The saturation field of the spin-3/2 XXZ bond-alternating chain with biquadratic exchange

Each cell n ∈ ℤ has spins aₙ and bₙ of length 3/2 (ħ = 1), and

H = H₀ − h Sᶻ_total, with H₀ = Σₙ [aˣₙbˣₙ + aʸₙbʸₙ + 1.5 aᶻₙbᶻₙ − 0.75 (bˣₙaˣₙ₊₁ + bʸₙaʸₙ₊₁) − 1.125 bᶻₙaᶻₙ₊₁ − 0.2 (aₙ·bₙ)²].

Bracket h_sat, the least h at which the polarized state is a ground state.

Bounds and percentage ranges are rounded outwards (lower ends down, upper ends up). Excesses come from the printed numbers.

The polarized state has ⟨H₀⟩ = 1.5 × 9/4 − 1.125 × 9/4 − 0.2 × 81/16 = −0.16875 per cell. A magnon (one spin lowered by a step) of momentum k costs an eigenvalue of h + T, where the Hermitian matrix T has

T_aa = −0.1125, T_bb = −0.1125, T_ab = 1.05 − 1.125 e^(−ik).

With u = cos k, det(h + T) = h² − 0.225h + 2.3625u − 603/256. This is (h − 0.1875)(h − 0.0375) at k = 0 and (h − 2.2875)(h + 2.0625) at k = π. Over all k, the largest root in h occurs at k = π. Below it a magnon lowers the energy, so h_sat ≥ h₁ = 2.2875, where det(h + T) = 2.3625(u + 1).

N magnons that change H₀ by E prove h_sat ≥ −E/N. A site named twice is lowered twice. On Bloch sums of the magnon pairs a₁a₁, a₁b₁, b₁b₁ and b₁a₂ with momentum 0, H₀ changes by [[−0.825, 1.1√3, −0.6, −0.75√3], [1.1√3, 0.175, 1.1√3, 0], [−0.6, 1.1√3, −0.825, −0.75√3], [−0.75√3, 0, −0.75√3, −1.35]], with lowest level at most −4.2384, so h_sat ≥ 2.1192, not yet above h₁. Each row below limits the span from the first magnon to the last, in sites ordered a₁, b₁, a₂, …, which cramps the larger N.

N | greatest span | states | momentum | mean span | h_sat ≥ | above h₁?
2 | 48 | 98 | 0 | 1.2 | 2.4743 | yes
3 | 24 | 650 | π | 2.3 | 2.5535 | yes
4 | 12 | 908 | 0 | 2.7 | 2.6295 | yes
5 | 8 | 956 | π | 2.6 | 2.6770 | yes
6 | 6 | 784 | 0 | 1.6 | 2.7253 | yes

The six magnons favour b₁b₁b₁a₂a₂a₂ (62%), a₁b₁b₁a₂a₂a₂ (9.3%) and b₁b₁b₁a₂a₂b₂ (9.3%), with the rest spread over other configurations.

From above, H is the sum of the translates of

K = aˣ₁bˣ₁ + aʸ₁bʸ₁ + (3/2) aᶻ₁bᶻ₁ − (3/4) (bˣ₁aˣ₂ + bʸ₁aʸ₂) − (9/8) bᶻ₁aᶻ₂ − (1/5) (a₁·b₁)² − h[(1/2) (aᶻ₁ + aᶻ₂) + bᶻ₁],

whose polarized state lies below all its states with 1, 2, 3 and 4 magnons beyond h ≈ 4.189, 5.018, 5.314 and 3.449 respectively (no larger number needs more than the highest of these), so h_sat ≤ 5.314. Longer runs of sites, and added terms that cancel between translates, give these upper bounds:

best cluster tried of each length | equal shares | best terms added | excess over 2.7253 | time
a₁b₁a₂ | 5.314 | 2.876 | 5.5% | 0.1 s
a₁…b₂ | 2.863 | 2.823 | 3.6% | 0.3 s
a₁…a₃ | 4.101 | 2.790 | 2.4% | 3 s

So 2.7253 ≤ h_sat ≤ 2.790, which exceeds h₁ by 19.1 to 22.0%. The lower bound comes from the row with N = 6 and greatest span 6, and the upper from the row a₁…a₃, by separate certificates that are not printed.

With coupling g on (aₙ·bₙ)², and 2, 3 and 4 magnons kept within spans of only 32, 16 and 10 sites, which can understate or hide their binding:

g | h₁ | reached at | from 2 to 4 magnons | best upper bound on a₁…a₃
−0.1 | 2.7375 | k = π | 2.7405 (N = 2) | 2.7639
−0.3 | 1.8375 | k = π | 2.6697 (N = 4) | 2.9627
−0.4 | 1.3875 | k = π | 2.7436 (N = 4) | 3.1865
−0.6 | 0.4875 | k = π | 2.9320 (N = 3) | 3.7083
−0.8 | 0.1875 | k = 0 | 3.4485 (N = 3) | 4.2675